Ground-state bootstrap of a double well coupled to two harmonic modes

On the whole of ℝ³, with ħ = 1, H = ½(p_x² + p_y² + p_z²) + V and
  V = 0.25(x² − 1)² + 0.25y² + 0.25x²y² + (z − x)².
Bound the ground energy E₀ on both sides.

Bounds, including derived ones, are rounded outwards (lower ones down, upper ones up). Widths, growth factors and percentages come from the printed numbers, and keep two significant digits.

Expanded, V = 0.25x⁴ + 0.25x²y² + 0.5x² − 2xz + 0.25y² + z² + 0.25. The ground state is invariant under y → −y and (x, z) → (−x, −z). The partial derivatives of V are
  V_x = x³ + 0.5xy² + x − 2z
  V_y = 0.5x²y + 0.5y
  V_z = −2x + 2z
Stationarity, ⟨[H, O]⟩ = 0, gives
  O = xp_x: ⟨p_x²⟩ = ⟨x⁴⟩ + 0.5⟨x²y²⟩ + ⟨x²⟩ − 2⟨xz⟩
  O = yp_y: ⟨p_y²⟩ = 0.5⟨x²y²⟩ + 0.5⟨y²⟩
  O = zp_z: ⟨p_z²⟩ = −2⟨xz⟩ + 2⟨z²⟩
  O = xp_z − zp_x: −⟨x³z⟩ − 0.5⟨xy²z⟩ − 2⟨x²⟩ + ⟨xz⟩ + 2⟨z²⟩ = 0
So E₀ = ⟨ε⟩, with ε = 0.75x⁴ + 0.75x²y² + x² − 4xz + 0.5y² + 2z² + 0.25.

Every state has ⟨O†O⟩ ≥ 0, and the ground state also has ⟨O†[H, O]⟩ ≥ 0, as O cannot lower its energy. For O = ∂_x + W, with a polynomial W, these are ⟨P⟩ ≥ 0 and ⟨N⟩ ≥ 0, where
  P = xV_x + W² − W_x, N = ½V_xx − 2WV_x + 0.5|∇W|², and likewise in the other variables.

From below:
  O = ∂_x + 1.1x − 0.8z: P₁ = x⁴ + 0.5x²y² + 2.21x² − 3.76xz + 0.64z² − 1.1
  O = ∂_y + 0.7y: P₂ = 0.5x²y² + 0.99y² − 0.7
  O = ∂_z − 0.8x + z: P₃ = 0.64x² − 3.6xz + 3z² − 1
  ε − 0.5P₁ − 0.5P₂ − 0.5P₃ = 0.25x⁴ + 0.25x²y² − 0.425x² − 0.32xz + 0.005y² + 0.18z² + 1.65
This equals 1.31 + 0.005y² + 0.25x²y² + Σ vᵀGv, where the positive pivots of G's Gaussian elimination show that it is a sum of squares:
  v = (x², 1), G = [0.25, −0.2845; −0.2845, 0.34], pivots ≈ 0.25, 0.016
  v = (z, x), G = [0.18, −0.16; −0.16, 0.144], pivots ≈ 0.18, 0.0018
Hence E₀ ≥ 1.31.

Give weight 1 to x and y and weight 2 to z and each momentum. Both conditions, for all O up to a total weight, and stationarity, for products of two such O, form a semidefinite program in the moments. Its least and greatest ⟨H⟩ bound E₀, and its duals are checked exactly. The width between the bounds is relative to the zero-point energy, E₀ − min V ≈ 1.75.

constraints | free moments | lower | upper | width | seconds
⟨V⟩ with position moments only | 7 | 0 | none | — | 0.04
weight 2, without ⟨O†[H, O]⟩ ≥ 0 | 7 | 1.41 | none | — | 0.06
weight 2 (10 operators) | 7 | 1.41 | 2.07 | 0.38 | 0.08
weight 3 (22 operators) | 21 | 1.7475 | 1.809 | 0.035 | 0.1
weight 4 (49 operators) | 39 | 1.754630 | 1.75515 | 3.0×10⁻⁴ | 0.4
weight 5 (91 operators) | 84 | 1.75470450 | 1.7547104 | 3.4×10⁻⁶ | 3
weight 6 (168 operators) | 134 | 1.75470544 | 1.75470546 | 1.1×10⁻⁸ | 32

Trial states give E₀ ≤ 1.99 (Hartree product) and E₀ ≤ 1.75470546 (24 oscillator states a variable). The bootstrap's upper bound passes the first at weight 3.

With constraints left out at weight 4, each bound's distance from the opposite end of the best interval, [1.75470544, 1.75470546], grows by the factor in brackets:

restriction | lower | upper
momenta appear in no product | 1.740 (×190) | 1.95 (×440)
no product of two momenta | 1.75406 (×8.6) | 1.7574 (×6.1)
⟨O†[H, O]⟩ ≥ 0 only to weight 3, stationarity kept | 1.7475 (×95) | 1.809 (×120)
⟨O†O⟩ only to weight 3 | 1.75392 (×10) | 1.7634 (×20)
no O of weight 4 acts on y | 1.75376 (×13) | 1.7584 (×8.3)

The same constraints bound other means. The further columns are uncertified.

mean of | certified at weight 4 | a loose optimum at weight 2, without ⟨O†[H, O]⟩ ≥ 0 | Hartree product state
x² | [0.5405, 0.5421] | 1.12 | 0.33
y² | [0.58244, 0.58295] | 0.71 | 0.61
z² | [0.6477, 0.6493] | 1.18 | 0.35
x²y² | [0.2822, 0.2833] | 0 within 10⁻⁴ | 0.20
y²z² | [0.35760, 0.35845] | not fixed | 0.22
xz | [0.3502, 0.3519] | 0.90 | 0 within 10⁻⁴
x⁴ | [0.7553, 0.7573] | 1.26 | 0.32
p_x² | [0.73659, 0.73725] | 0.58 | 0.75

O = 0.98x + z − 0.06x³ − 0.04xy² has zero mean, ⟨O[H, O]⟩ ≤ 0.878 and ⟨O²⟩ ≥ 1.6793, so E₁ − E₀ ≤ 0.523 (diagonalization gives 0.518). A Gaussian with variances 0.33, 0.61 and 0.35 gives E₀ ≤ 1.991, above the best upper bound by 14% of the zero-point energy. The harmonic approximation min V + ½Σω, with min V ≈ 0 and ω ≈ 0.87, 1.00, 2.29, gives 2.08, which is provably too high.